Weighted clusters for the spin-1/2 XY model on a 1/3-depleted body-centred cubic lattice, J = (1, 1, 1), Δ = 0

Spins 1/2 sit on an infinite body-centred cubic lattice with 1/3 of its sites removed. Its 3D cell has four sites (A1, A2, B, C), and B(0,−1,0) is B shifted by (0,−1,0) cells. Each cell's ten bonds form three symmetry classes:
class 1, J₁ = 1: A1–B, A1–B(0,−1,0), A2–B, A2–B(0,−1,0) (making one-dimensional strands)
class 2, J₂ = 1: A1–C, A1–C(−1,0,0), A2–C, A2–C(−1,0,0) (making one-dimensional strands)
class 3, J₃ = 1: A1–A2(0,0,−1), A1–A2(−1,0,−1) (making chains)
H = Σ J (SˣᵢSˣⱼ + SʸᵢSʸⱼ + Δ SᶻᵢSᶻⱼ) counts each bond once, with Δ = 0 and ħ = 1. Bound the ground-state energy per site, e.

Bounds are rounded outwards (lower ones down, upper ones up). Unless stated otherwise, gaps and percentages come from the printed numbers.

Let t₁, t₂, t₃ be the means of ⟨SˣSˣ + SʸSʸ⟩ over each class and z₁, z₂, z₃ those of ⟨SᶻSᶻ⟩ over each class. Then e = t₁ + t₂ + 0.5 t₃. One bond splits by its total Sᶻ, with levels −0.5, 0.5, 0. Term by term, e ≥ −(5/2) × 0.5 = −1.2500.

Any state bounds e from above. These repeat a unit along the given cell vectors, perhaps with commuting or disjoint gates on top, so that interval arithmetic can evaluate them on the infinite lattice.
optimized unit | repeated by | e ≤
eight unentangled spins | (1,0,2) (1,0,0) (0,1,0) | −0.625 + 10⁻⁶
eight spins with 20 commuting gates exp(−iθSᶻSᶻ), one a bond, in local axes | (1,0,2) (1,0,0) (0,1,0) | −0.6612
one 16-site cluster | (1,1,0) (1,0,2) (1,−1,0) | −0.6491
one 16-site cluster joined by four 4-site gates | (2,0,0) (1,0,2) (0,1,0) | −0.6610

For Anderson's cluster bound, spread one cell's total couplings, 4 for t₁, 4 for t₂, 2 for t₃, 0 for z₁, 0 for z₂ and 0 for z₃, over the matching terms in a cluster, to make an operator W. Averaged over its symmetry copies, ⟨W⟩ = 4e in the ground state, so e ≥ λ/4 for its lowest eigenvalue λ. The weights can be tuned, and other terms added with weights that cancel over equivalent places, since neither changes that average. These are five of 38 clusters tried with tuned weights, each the best trade-off of bound and simplicity in its size range, except IV, picked as a weaker contrast:
I, A1 with its six neighbours: A1, A2(0,0,−1), A2(−1,0,−1), B, B(0,−1,0), C, C(−1,0,0)
II, a class-1 bond with seven of its eight neighbours: A1, B, A2, B(0,−1,0), A2(0,1,0), C, C(−1,0,0), A2(0,0,−1), A2(−1,0,−1)
III, A1 with its six neighbours and five further sites: A1, B, B(0,−1,0), A2, C, C(−1,0,0), A2(0,0,−1), A2(−1,0,−1), A1(1,0,0), A1(−1,0,0), A1(0,1,0), A1(0,−1,0)
IV, a class-1 square with six of its ten neighbours and two further sites: A1, B, A2, B(0,−1,0), C, C(−1,0,0), A1(0,0,1), A2(0,0,−1), A1(1,0,1), A2(−1,0,−1), C(0,0,1), C(−1,0,−1)
V, a class-3 bond with its ten neighbours and two further sites: A1, A2(0,0,−1), C, C(−1,0,−1), A1(1,0,0), A2(−1,0,−1), C(−1,0,0), C(0,0,−1), A2, A1(0,0,−1), B, B(0,−1,0), B(0,0,−1), B(0,−1,−1)

The table has certified lower bounds on e, with the number of free weights in brackets. The gap is from a row's best bound to the best trial state's energy, relative to that energy's magnitude, 0.6612.
cluster | sites | bonds by class | equal weights | tuned weights | added pair terms | added four-site terms | gap | seconds
I | 7 | 2+2+2 | −0.7276 | none free | none free | none free | 10% | 0.1
II | 9 | 5+4+2 | −0.7283 | −0.7140 (10) | −0.7138 (14) | not run | 8.0% | 0.5
III | 12 | 6+6+4 | −0.7391 | −0.7059 (10) | −0.7035 (12) | not run | 6.4% | 3
IV | 12 | 4+8+4 | −0.7334 | −0.7105 (2) | −0.7071 (4) | not run | 6.9% | 2
V | 14 | 8+10+3 | −0.7164 | −0.6990 (12) | −0.6977 (24) | not run | 5.5% | 9
On V, tuned weights close 32% of the gap from −0.7164 and added pair terms 2.4%.

Number the sites of V from 1 to 14. Each row's terms share its weight evenly.
for | terms | equal weight | mean in a ground state of that W | tuned weight
t₁ | 1–11, 1–12, 2–13, 2–14 | 2 | −0.280 | 3.2
t₁ | 9–11, 9–12, 10–13, 10–14 | 2 | −0.309 | 0.8
t₂ | 1–3, 2–4 | 0.8 | −0.262 | 2.9
t₂ | 1–7, 2–8 | 0.8 | −0.276 | 1.1
t₂ | 3–5, 4–6 | 0.8 | −0.316 | 0.5
t₂ | 3–9, 4–10 | 0.8 | −0.268 | −0.3
t₂ | 7–9, 8–10 | 0.8 | −0.297 | −0.2
t₃ | 1–2 | 2/3 | −0.248 | 2.2
t₃ | 1–6, 2–5 | 4/3 | −0.290 | −0.2
z₁ | 1–11, 1–12, 2–13, 2–14 | 0 | −0.041 | 0.4
z₁ | 9–11, 9–12, 10–13, 10–14 | 0 | −0.067 | −0.4
z₂ | 1–3, 2–4 | 0 | −0.029 | −1.3
z₂ | 1–7, 2–8 | 0 | −0.035 | 0.4
z₂ | 3–5, 4–6 | 0 | −0.077 | −0.2
z₂ | 3–9, 4–10 | 0 | −0.041 | 0.8
z₂ | 7–9, 8–10 | 0 | −0.056 | 0.3
z₃ | 1–2 | 0 | −0.029 | −1.3
z₃ | 1–6, 2–5 | 0 | −0.055 | 1.3
Equal weights let t₂ be −0.316 on 3–5 but −0.262 on the equivalent 1–3. Tuning gives these two terms the weights 0.25 and 1.5, and both means become −0.283 in a mixture of the tuned W's lowest states. For total Sᶻ = 0, 1, 2, 3, 4, W's lowest levels are −2.7960, −2.7865, −2.7481, −2.6465, −2.4405, and no other sector goes below the least of them. With these rounded weights, interval Cholesky factorization proves W ≥ −2.7961, so e ≥ −0.6991. The table's −0.6990 comes from a separate certificate, with the weights tuned to seven decimals.

That optimum still tells apart operators that the lattice makes equivalent. Added terms equalize the sets (a), (b) and (c) in turn, each the best of up to four tried, using three of the twelve further free weights.
set | added terms | mean just before its turn | weight
(a) | SˣSˣ + SʸSʸ on 1–10, 2–9 | −0.223 | 0.288
(a) | SˣSˣ + SʸSʸ on 5–10, 6–9 | −0.253 | −0.288
(b) | Sᶻ₂Sᶻ₉, Sᶻ₁Sᶻ₁₀ | 0.0003 | −0.178
(b) | Sᶻ₆Sᶻ₉, Sᶻ₅Sᶻ₁₀ | 0.008 | 0.178
(c) | SˣSˣ + SʸSʸ on 1–8, 2–7 | 0.242 | −0.137
(c) | SˣSˣ + SʸSʸ on 3–6, 4–5 | 0.251 | 0.137
The 18 earlier weights are now 3.33, 0.67, 2.77, 0.995, 0.47, −0.256, 0.021, 1.804, 0.196, 0.204, −0.204, −1.185, 0.615, −0.23, 0.67, 0.13, −0.817, 0.817. With this rounding, W ≥ −2.7934, so e ≥ −0.6984, a gain of 0.0007. With unrounded weights, the three steps bring 48%, 29% and 24% of the gain (101% in all, owing to rounding). The table's −0.6977 comes from a separate certificate, with all 24 free weights tuned to seven decimals.

The best lower bound is the table's entry for V with added pair terms, whose certificate isn't printed. So −0.6977 ≤ e ≤ −0.6612, which is 0.0362 to 0.0727 below the unentangled state's −0.625. Quantum Monte Carlo on 864 sites at temperature 1/40 gives an uncertified −0.6677 ± 0.0002, 82% of the way from the lower bound to the upper.
uncertified mean | optimum of cluster V | best trial state | difference × coefficient in e
t₁ | −0.2880 | −0.2664 | 0.0216
t₂ | −0.2831 | −0.2664 | 0.0167
t₃ | −0.2529 | −0.2569 | −0.0020
z₁ | −0.0439 | −0.0292 | 0.0000
z₂ | −0.0398 | −0.0292 | 0.0000
z₃ | −0.0238 | −0.0231 | 0.0000
The last column adds up to 0.0363, which differs from cluster V's gap of 0.0365 owing to rounding.

Retuning cluster III, without added terms, at other values of Δ gives these bounds, beside some of its uncertified means:
Δ | e ≥ | z₁ | z₂ | z₃
−0.6 | −0.6517 | −0.03 | −0.03 | −0.03
−0.4 | −0.6679 | −0.04 | −0.04 | −0.03
−0.2 | −0.6860 | −0.04 | −0.04 | −0.03
0.2 | −0.7276 | −0.05 | −0.05 | −0.03
0.4 | −0.7513 | −0.05 | −0.05 | −0.03
0.8 | −0.8062 | −0.07 | −0.07 | −0.04
Used as a trial state at another Δ, the original ground state has energy e + (z₁ + z₂ + 0.5 z₃)(Δ), which can't be below that row's bound. Since e ≤ −0.6612, Δ = 0.8 gives z₁ + z₂ + 0.5 z₃ ≥ (−0.8062 + 0.6612)/0.8 ≥ −0.182 and Δ = −0.6 gives z₁ + z₂ + 0.5 z₃ ≤ (−0.6517 + 0.6612)/(−0.6) ≤ −0.015.